Closed-walk bounds for the Kitaev model on a modulated honeycomb lattice, K = (3, 2)

Spins 1/2, with their three Pauli matrices Γ, sit on an infinite honeycomb lattice with a periodic pattern of couplings. Its 2D cell has eight sites (A1 to A6, B1, B2), and A4(0,−1) is A4 shifted by (0,−1) cells. Each cell's twelve bonds form two symmetry classes:
class 1, K₁ = 3: A1–B1, A2–B1, A3–B2, A4–B2, A5–B1, A6–B2 (making three-arm stars)
class 2, K₂ = 2: A1–A4(0,−1), A1–A6, A2–A3, A2–A4(−1,0), A3–A5(0,1), A5–A6(−1,0) (making hexagons)
A site uses a different Γ for each of its bonds in H = Σ K ΓᵢΓⱼ. Bound the ground-state energy per site, e, without assuming a flux sector.

Bounds are rounded outwards (lower ones down, upper ones up), and any percentage after “over” down. Gaps come from the printed bounds.

Kitaev's mapping turns H into free Majorana fermions with conserved bond signs uᵢⱼ = −uⱼᵢ = ±1. For the best signs, e = −⟨|ε|⟩/2, averaged over the eigenvalues ε of Mᵢⱼ = iKuᵢⱼ. Row sums show |ε| ≤ 9. The moments μₙ = ⟨εⁿ⟩ count closed walks, and odd loops cancel against their reverses. Let w₁, w₂, w₃, w₄ be the mean product of iu around these loops, from −1 (π flux) to 1:
w₁: A1–A6–B2–A3–A2–B1, three hexagons a cell
w₂: A1–A6–A5(1,0)–A3(1,−1)–A2(1,−1)–A4(0,−1), one hexagon a cell
w₃: A1–A6–B2–A3–A2–B1–A5–A3(0,−1)–B2(0,−1)–A4(0,−1), six decagons a cell
w₄: A1–B1–A2–A3–B2–A6–A5(1,0)–A3(1,−1)–A2(1,−1)–A4(0,−1), six decagons a cell
With ΣK² = 17 at A1 and 27 at B1,
  μ₂ = 39/2
  μ₄ = 1305/2
  μ₆ = 49791/2 + 1458w₁ + 96w₂
  μ₈ = 2018481/2 + 151632w₁ + 9984w₂
  μ₁₀ = 85005639/2 + 10990890w₁ + 773280w₂ + 174960w₃ + 77760w₄

Cauchy–Schwarz gives e ≥ −√μ₂/2 ≥ −2.2080. An even polynomial that touches t = |ε| from above at 3 and 7 uses more:
  53361 + 9223t² − 137t⁴ + t⁶ − 42000t = (t − 3)²(t − 7)²(121 + 20t + t²) ≥ 0.
Averaging gives 42000⟨|ε|⟩ ≤ 337425/2 + 1458w₁ + 96w₂, which is at most 340533/2, at w₁ = 1 and w₂ = 1. So e ≥ −113511/56000 > −2.0270.

For a trial sector, take u = 1 along each bond as listed, but −1 on A1–A4(0,−1), repeated in every cell. Then w₁ = 1, w₂ = 1, w₃ = 1 and w₄ = 1, and this sector has μ₄ = 1305/2 and μ₆ = 52899/2. Hölder's inequality gives e ≤ −√(μ₂³/μ₄)/2 ≤ −1.6855, and polynomials under |ε| of degree 8, 12, 16, 20 and 60 give −1.8730, −1.9311, −1.9552, −1.9658 and −1.9783. An uncertified band sum is −1.9791.

Any even polynomial above |ε| on [0, 9] bounds e from below once every loop is given its worst flux. A linear program picks one of each degree, and Sturm's theorem checks it. The last two columns describe the uncertified optimum, and like the gap they use the loop relations.
degree | loop types | e ≥ | with loop relations | relative gap to −1.9783 | touches at t | w₁, w₂, w₃, w₄
2 | 0 | −2.2080 | −2.2080 | 12% | 4.4 | –
4 | 0 | −2.1131 | −2.1131 | 6.8% | 3.9, 9.0 | –
6 | 2 | −2.0226 | −2.0226 | 2.2% | 2.8, 6.5 | 1, 1
8 | 2 | −2.0117 | −2.0117 | 1.7% | 2.6, 6.3, 9.0 | 1, 1
10 | 4 | −1.9946 | −1.9946 | 0.82% | 2.2, 5.0, 7.0 | 1, 1, 1, 1
12 | 6 | −1.9924 | −1.9917 | 0.68% | 2.1, 4.8, 6.9, 9.0 | 1, 1, 1, 1
14 | 16 | −1.9889 | −1.9864 | 0.41% | 1.8, 4.0, 6.1, 7.3 | 1, 1, 1, 1
16 | 26 | −1.9889 | −1.9855 | 0.36% | 1.8, 3.9, 5.9, 7.2, 9.0 | 1, 1, 1, 1
18 | 68 | −1.9889 | −1.9833 | 0.25% | 1.6, 3.3, 5.1, 6.5, 7.4 | 1, 1, 1, 1
20 | 135 | −1.9889 | −1.9828 | 0.23% | 1.5, 3.2, 5.0, 6.5, 7.3, 9.0 | 1, 1, 1, 1
The 8974 loop relations at degree 20 are among the linear inequalities that follow when two loops' signs fix that of a third.

The best lower bound is the table's entry for degree 20 with loop relations, from a separate polynomial that isn't printed. So −1.9828 ≤ e ≤ −1.9783. At degree 20 with the loop relations, w₁ ≤ 0.87 would force e ≥ −1.9779, so over 93% of those hexagons have zero flux; and w₂ ≤ 0.54 would force e ≥ −1.9782, so over 77% of those hexagons have zero flux; and w₃ ≤ 0.78 would force e ≥ −1.9782, so over 89% of those decagons have zero flux. Only w₁, w₂ and w₃ were tested in this way.